Freezing one spin at a time: a lower bound for an acyclic C₁₃H₁₅ anion in the Hubbard model

The neutral parent is C₁₃H₁₅, with the SMILES [CH2]C=CC=CC=CC=CC=CC=C. Its 13 carbons, numbered in that order, have one π orbital each, and the 12 bonds are 1–2–…–13. The Hamiltonian is H = −t Σ hᵢⱼ + U Σ nᵢ↑nᵢ↓, where hᵢⱼ = Σσ (c†ᵢσ cⱼσ + h.c.) hops along a bond. Here t = 1 and U = 2, so energies are in units of t.

We bound E₀, the lowest energy of this finite lattice model with 14 π electrons, from below using only 13×13 matrices.

Bounds are rounded outwards (lower ones down, upper ones up), unless marked “about”. Gaps and percentages come from the printed numbers.

The Hückel levels are ±1.950, ±1.802, ±1.564, ±1.247, ±0.868, ±0.445 and 0, so 14 free electrons close a shell below a gap of 0.445. Minimizing the one-body part and the interaction separately gives about −13.75. From above, the best determinant found, which breaks spin symmetry with |n↑ − n↓| up to 0.47, gives −8.233 and a matrix-product state of bond dimension 200 gives E₀ ≤ −9.157, a correlation energy of 0.924.

Every multiplet has a state with seven electrons of each spin. Write H = H↑ + H↓, where H↑ has the up spins' one-body terms and half of the interaction. The down electrons don't move in H↑ (a Falicov–Kimball model), so its minimum is found by freezing them on seven atoms, raising those by 1, and filling the lowest seven levels. H↓ has the same minimum. There are 1,716 patterns, in 868 symmetry classes, and all were bounded in interval arithmetic in 0.07 s. These are the lowest eight and the highest two. A bond is cut if just one of its ends holds a frozen electron.

frozen on | equivalent patterns | bonds cut | moving electrons there | energy ≥
{2, 4, 6, 7, 8, 10, 12} | 1 | 10 | 2.49 | −4.9014
{2, 4, 5, 6, 8, 10, 12} | 2 | 10 | 2.49 | −4.8985
{2, 3, 4, 6, 8, 10, 12} | 2 | 10 | 2.50 | −4.8861
{1, 2, 4, 6, 8, 10, 12} | 2 | 11 | 2.56 | −4.8555
{1, 3, 4, 6, 8, 10, 12} | 2 | 11 | 2.60 | −4.8003
{1, 2, 3, 6, 8, 10, 12} | 2 | 9 | 2.59 | −4.7919
{1, 4, 6, 7, 8, 10, 12} | 2 | 9 | 2.60 | −4.7884
{1, 4, 6, 8, 9, 10, 12} | 2 | 9 | 2.60 | −4.7877
{1, 2, 3, 4, 9, 12, 13} | 2 | 4 | 3.19 | −4.3747
{1, 2, 3, 4, 9, 10, 11} | 2 | 3 | 3.18 | −4.3712

With {2, 4, 6, 7, 8, 10, 12} frozen, the filled levels are −1.427, −1.370, −1, −0.843, −0.321, −0.169 and 0.229, and the next is 1.169. Before rounding, the filled levels add up to the table's first energy, so E₀ ≥ 2×(−4.9014) = −9.8028. That closes 86% of the distance from −13.75 to the upper bound and leaves 70% of the correlation energy.

Nothing yet makes the frozen and the moving electrons share one density, as the two spins do at Sᶻ = 0 in any multiplet. Adding Σ wᵢ(nᵢ↑ − nᵢ↓) to H↑ and subtracting it from H↓ leaves H unchanged, and keeps the halves mirror images. A moving electron now pays wᵢ and a frozen one −wᵢ. The table gives mean densities per spin and atom for the pattern above, each rounded on its own, and tuned values of w, with w₁ = 0.

equivalent atoms | frozen | moving | trial state | w
1, 13 | 0 | 0.79 | 0.54 | 0
2, 12 | 1 | 0.32 | 0.52 | −0.07
3, 11 | 0 | 0.74 | 0.55 | −0.02
4, 10 | 1 | 0.30 | 0.53 | −0.06
5, 9 | 0 | 0.73 | 0.56 | −0.04
6, 8 | 1 | 0.35 | 0.53 | −0.06
7 | 1 | 0.54 | 0.56 | −0.05

lowest patterns now | bonds cut | filled levels' sum ≥ | Σw over the pattern | energy ≥
{1, 3, 5, 6, 8, 10, 12} | 11 | −5.0634 | −0.31 | −4.7534
{1, 3, 5, 7, 8, 10, 12} | 11 | −5.0525 | −0.3 | −4.7525
{1, 3, 5, 7, 9, 10, 12} | 11 | −5.0317 | −0.28 | −4.7517
{1, 2, 4, 6, 9, 11, 13} | 10 | −5.0002 | −0.25 | −4.7502
{1, 3, 4, 6, 8, 11, 13} | 10 | −4.9700 | −0.22 | −4.7500
{1, 3, 5, 8, 10, 11, 12} | 9 | −5.0198 | −0.27 | −4.7498

So E₀ ≥ 2×(−4.7534) = −9.5068, and the gap shrinks by 46%, to 38% of the correlation energy. For other U and electron numbers N the same steps give:

U | N | a lowest pattern at w = 0 | bonds cut | E₀ ≥ | with tuned w | E₀ ≤ (determinant)
−4 | 14 | {1, 3, 5, 7, 9, 11, 13} | 12 | −36.251 | −35.930 | −33.656
0.5 | 14 | {2, 4, 6, 7, 8, 10, 12} | 10 | −14.049 | −13.967 | −13.859
4 | 14 | {2, 4, 6, 7, 8, 10, 12} | 10 | −5.458 | −5.058 | −2.483
8 | 14 | {2, 4, 6, 7, 8, 10, 12} | 10 | 1.015 | 1.353 | 4.088
16 | 14 | {2, 4, 5, 6, 7, 9, 12} | 8 | 10.890 | 11.084 | 13.260
2 | 12 | {1, 3, 5, 9, 11, 13} | 10 | −11.803 | −11.507 | −10.233
2 | 16 | {2, 4, 5, 6, 7, 9, 10, 12} | 8 | −6.315 | −6.004 | −4.974